Magnetization steps of spins 1/2 and 1 on a ring of 5 linked tetrahedra

Sites 1, 4, 5, 8, 9, 12, 13, 16, 17, 20 have spin s = 1/2; sites 2, 3, 6, 7, 10, 11, 14, 15, 18, 19 have spin s = 1. H = Σ J Sᵢ·Sⱼ over 35 bonds:
J = 2 on 1–4, 1–20, 4–5, 5–8, 8–9, 9–12, 12–13, 13–16, 16–17, 17–20
J = 1 on 1–2, 1–3, 2–3, 2–4, 3–4, 5–6, 5–7, 6–7, 6–8, 7–8, 9–10, 9–11, 10–11, 10–12, 11–12, 13–14, 13–15, 14–15, 14–16, 15–16, 17–18, 17–19, 18–19, 18–20, 19–20
Bound the lowest energy E(S) of each total spin. With M the total Sᶻ, which M are provably the ground state's in H − hM?

Bounds on E(S) are rounded outwards (lower ones down, upper ones up). Gaps, steps and percentages come from the printed numbers.

The polarized state has E(15) = 30×0.5 + 5×1 = 20. A magnon Σ uᵢS⁻ᵢ lowers this by ε if εuᵢ = Σⱼ J sⱼ(uᵢ − uⱼ). Here Σⱼ J sⱼ is 4 on {1,4,5,8,9,12,13,16,17,20} and 2 on {2,3,6,7,10,11,14,15,18,19}, which leads to ε(ε − 3)⁶(ε − 6)(ε⁶ − 18ε⁵ + 122ε⁴ − 379ε³ + 509ε² − 200ε + 20)² = 0. The largest ε is 6. With each spin split into 2s spins 1/2, magnons are bosons whose hard cores and SᶻSᶻ repulsion (J > 0) only raise the energy, so E(15 − k) ≥ 20 − 6k, and ε is the saturation field. A mode with this ε has u = 1 on {1,5,9,13,17} and −1 on {4,8,12,16,20}, and 0 elsewhere.

For S = 11, split H − 4M into solvable pieces and their symmetry images, whose minima add up to a lower bound. S(A) sums the spins on the sites A, and a ⊗ b → c gives the sizes of two spins and of their sum. M′ is a piece's own M:
  S₁·S₂₀ − M′ is least at 1/2 ⊗ 1/2 → 0: −0.75 − 1×0 = −0.75; likewise S₄·S₅, S₈·S₉, S₁₂·S₁₃ and S₁₆·S₁₇
  0.5 S₁·S(4,20) is least at 1/2 ⊗ 1 → 1/2: 0.5×(−1) = −0.5 [10 images]
  0.5 S(1,2,3,4)² − 3M′ is least at spin 2: 0.5×6 − 3×2 = −3; likewise S(5,6,7,8)², S(9,10,11,12)², S(13,14,15,16)² and S(17,18,19,20)²
Bonds in several pieces get their full J: 1 + 2×0.5 = 2 on 1–4, 1–20 (and bonds equivalent by symmetry). The pieces' fields total 3 + 1 = 4 on 1, 4, 5, 8, 9, 12, 13, 16, 17, 20; 3 on 2, 3, 6, 7, 10, 11, 14, 15, 18, 19. The field missing on single spins costs at most 10×1×1 = 10. Subtract the squares' s(s+1) terms, 13.75. The sum is −5×0.75 − 10×0.5 − 5×3 − 10 − 13.75 = −47.5, so at M = S, E(S) ≥ −47.5 + 4S.

A moment bound minimizes ⟨H⟩ requiring only ⟨O†O⟩ ≥ 0 for spin polynomials O of a given degree (at degree 3, scalars and vectors on connected sites), and that S² acts as S(S+1) in the moments used. From degree 2 it also uses two facts about a sector's lowest state: ⟨[H, Sᵢ·Sⱼ×Sₖ]⟩ = 0, and ⟨[O, [H, O]]⟩ ≥ 0 for O = Σ c Sᵢ·Sⱼ. At S = 11 the sizes are 15 (<0.1 s), 619 (2 s) and 1201 (4 s) moments. Certified bounds on E(S), with the pieces retuned for each S:
S | multiplets | magnons ≥ | pieces ≥ | degree 1 ≥ | degree 2 ≥ | degree 3 ≥ | trial ≤
14 | 19 | 14.000 | 14.000 | −3.964 | 13.868 | 13.999 | 14.000
13 | 180 | 8.000 | 8.000 | −6.801 | 7.915 | 8.190 | 8.220
12 | 1130 | 2.000 | 2.000 | −9.401 | 2.552 | 2.899 | 2.958
11 | 5270 | −4.000 | −3.500 | −11.801 | −1.725 | −1.503 | −1.427
10 | 19,404 | −10.000 | −7.500 | −14.001 | −4.872 | −4.708 | −4.639
9 | 58,521 | −16.000 | −9.500 | −16.001 | −7.243 | −6.979 | −6.729
8 | 148,035 | −22.000 | −11.500 | −17.801 | −9.393 | −9.094 | −8.758
7 | 318,960 | −28.000 | −13.500 | −19.401 | −11.337 | −11.064 | −10.711
6 | 590,840 | −34.000 | −15.500 | −20.801 | −13.074 | −12.872 | −12.588
5 | 944,648 | −40.000 | −17.500 | −22.001 | −14.604 | −14.462 | −14.399
4 | 1,300,752 | −46.000 | −18.500 | −23.001 | −15.926 | −15.635 | −15.457
3 | 1,525,090 | −52.000 | −19.500 | −23.801 | −17.038 | −16.670 | −16.453
2 | 1,477,030 | −58.000 | −20.500 | −24.401 | −17.935 | −17.591 | −17.376
1 | 1,083,960 | −64.000 | −21.500 | −24.801 | −18.605 | −18.391 | −18.228
0 | 399,420 | −70.000 | −22.500 | −25.001 | −19.033 | −19.031 | −19.030

Relative to the spectrum's width, about 20 + 19.03 = 39.03, the worst gaps to the trial energies are 131% for magnons (at S = 0), 8.9% for pieces (at S = 0), 46% for degree 1 (at S = 14), 1.6% for degree 2 (at S = 8) and 0.90% for degree 3 (at S = 7).

M = S is lowest wherever its trial energy − hS is below the lower bound − hS′ of every other spin S′. That proves these steps below saturation:
  M = 0 between h = 0 and −18.391 + 19.03 = 0.639
  M = 5 between h = −14.399 + 15.635 = 1.236 and −12.872 + 14.399 = 1.527
  M = 10 between h = −4.639 + 6.979 = 2.34 and −1.503 + 4.639 = 3.136
  M = 11 between h = −1.427 + 4.708 = 3.281 and 2.899 + 1.427 = 4.326
  M = 12 between h = 2.958 + 1.503 = 4.461 and 8.19 − 2.958 = 5.232
  M = 13 between h = 8.22 − 2.899 = 5.321 and 14 − 8.22 = 5.78
  M = 14 between h = 14 − 8.19 = 5.81 and 20 − 14 = 6
The widest of these, at 11/15 of the full M, spans 17% of the saturation field. The table leaves M = 1, 2, 3, 4, 6, 7, 8 and 9 undecided.